The first gap of a non-separable three-dimensional optical lattice, without searching the zone

An atom in the infinite continuum has H = −(∂x² + ∂y² + ∂z²) + V, of period 2π in each coordinate, with

V = −0.6 C₁ − 0.5 C₂ − 0.5 C₃ + 0.3 C₄
C₁ = cos x
C₂ = cos y
C₃ = cos z
C₄ = cos 2x cos y cos z

All quantities are dimensionless, and Eₙ(k) is the nth Bloch level. Bound Δ = min E₂(k) − max E₁(k).

Bounds are rounded outwards (lower ones down, upper ones up). Percentages and bounds on Δ come from the printed numbers.

First compare with separable potentials. For factors in [−1, 1], a product falls short of 1 by at most the sum of their shortfalls, and is at most the mean of their squares. Both bounds are exact at the origin:

−2 + cos 2x + cos y + cos z ≤ C₄ ≤ 1/2 + (1/6) cos 4x + (1/6) cos 2y + (1/6) cos 2z
V ≥ V₋ = −0.6 − 0.6 cos x + 0.3 cos 2x − 0.2 cos y − 0.2 cos z
V ≤ V₊ = 0.15 − 0.6 cos x + 0.05 cos 4x − 0.5 cos y + 0.05 cos 2y − 0.5 cos z + 0.05 cos 2z

Their bands are sums of one-dimensional bands, whose edges are periodic or antiperiodic levels. Leaving out the constants:

axis | V₋: band 1 starts above | V₋: band 2 starts above | V₊: band 1 ends below
x | −0.143 | 0.437 | −0.088
y | −0.020 | 0.344 | −0.022
z | −0.020 | 0.344 | −0.022

So E₁ ≤ 0.15 − 0.088 − 0.022 − 0.022 = 0.018 and, exciting along y, E₂ ≥ −0.6 − 0.143 + 0.344 − 0.02 = −0.419. These bounds overlap, so they don't decide whether there is a gap.

Next put walls at x, y, z = ±π. Every Bloch state is allowed by free (Neumann) walls, and every state within hard (Dirichlet) walls obeys any Bloch condition. So at all k, E₂ is at least the second free level N₂, and E₁ at most the first hard level D₁. The box's states separate by parity. Term by term V ≥ −(0.6×1 + 0.5×1 + 0.5×1 + 0.3×1) = −1.9, and subdividing the cell proves V ≥ v = −1.46.

The factor cosⁿ(x/2) vanishes on the walls, and has ⟨−∂x²⟩ = n²/(8n − 4) and ⟨cos hx⟩ = n!²/[(n − h)!(n + h)!]. The product with n = 2, 1 and 1 has kinetic energy 1/3 + 1/4 + 1/4, and ⟨C₁⟩ = 2/3, ⟨C₂⟩ = 1/2, ⟨C₃⟩ = 1/2 and ⟨C₄⟩ = 1/24. So D₁ ≤ −0.054.

N₂ is the least of the second all-even free level and the other parities' lowest ones.

In large bases of sines and cosines, Ritz's method and a Schur complement, with V ≥ −1.46 on the omitted functions, give:

walls | first function | its energy | lowest level | second level
free | 1 | 0 | [−0.384, −0.383] | [0.802, 0.803]
free | sin(z/2) | 0.5 | [0.18653, 0.18654] | –
free | sin(y/2) | 0.5 | [0.18653, 0.18654] | –
free | sin(x/2) | 0.55 | [0.259, 0.260] | –
free | sin(y/2) sin(z/2) | 1 | [0.773, 0.774] | –
free | sin(x/2) sin(z/2) | 1.05 | [0.854, 0.855] | –
free | sin(x/2) sin(y/2) | 1.05 | [0.854, 0.855] | –
free | sin(x/2) sin(y/2) sin(z/2) | 1.55 | [1.420, 1.421] | –
hard | cos(x/2) cos(y/2) cos(z/2) | −0.05 | [−0.13244, −0.13243] | –

So N₂ ≥ 0.18653, from the sin(y/2) level, D₁ ≤ −0.13243, and Δ ≥ 0.31896. Conversely, E₂ ≤ 0.18654 at k = (0, 1/2, 0) and E₁ ≥ −0.13244 at (1/2, 1/2, 1/2), so Δ ≤ 0.31898. Reflected in the walls, a box's states are Bloch states, and here the walls lose nothing within the precision. Smaller bases, with at least one function for each level, fall short of that upper bound on Δ as follows.

kinetic energy up to | free functions | N₂ ≥ | D₁ ≤ | Δ ≥ | relative shortfall | time
1 | 11 | −0.53 | −0.04 | −0.49 | 254% | 0.1 s
2.5 | 35 | 0.173 | −0.049 | 0.222 | 30% | 0.5 s
5 | 78 | 0.1852 | −0.1314 | 0.3166 | 0.75% | 64 ms
10 | 184 | 0.18651 | −0.13225 | 0.31876 | 0.069% | 83 ms
20 | 471 | 0.18653 | −0.13243 | 0.31896 | 0.0063% | 0.2 s

Moving one pair of walls to 0 and 2π gives N₂ ≥ −0.313 and D₁ ≤ 0.423 for x; N₂ ≥ −0.296 and D₁ ≤ 0.338 for y; N₂ ≥ −0.296 and D₁ ≤ 0.338 for z. Each of these fails to separate the bands.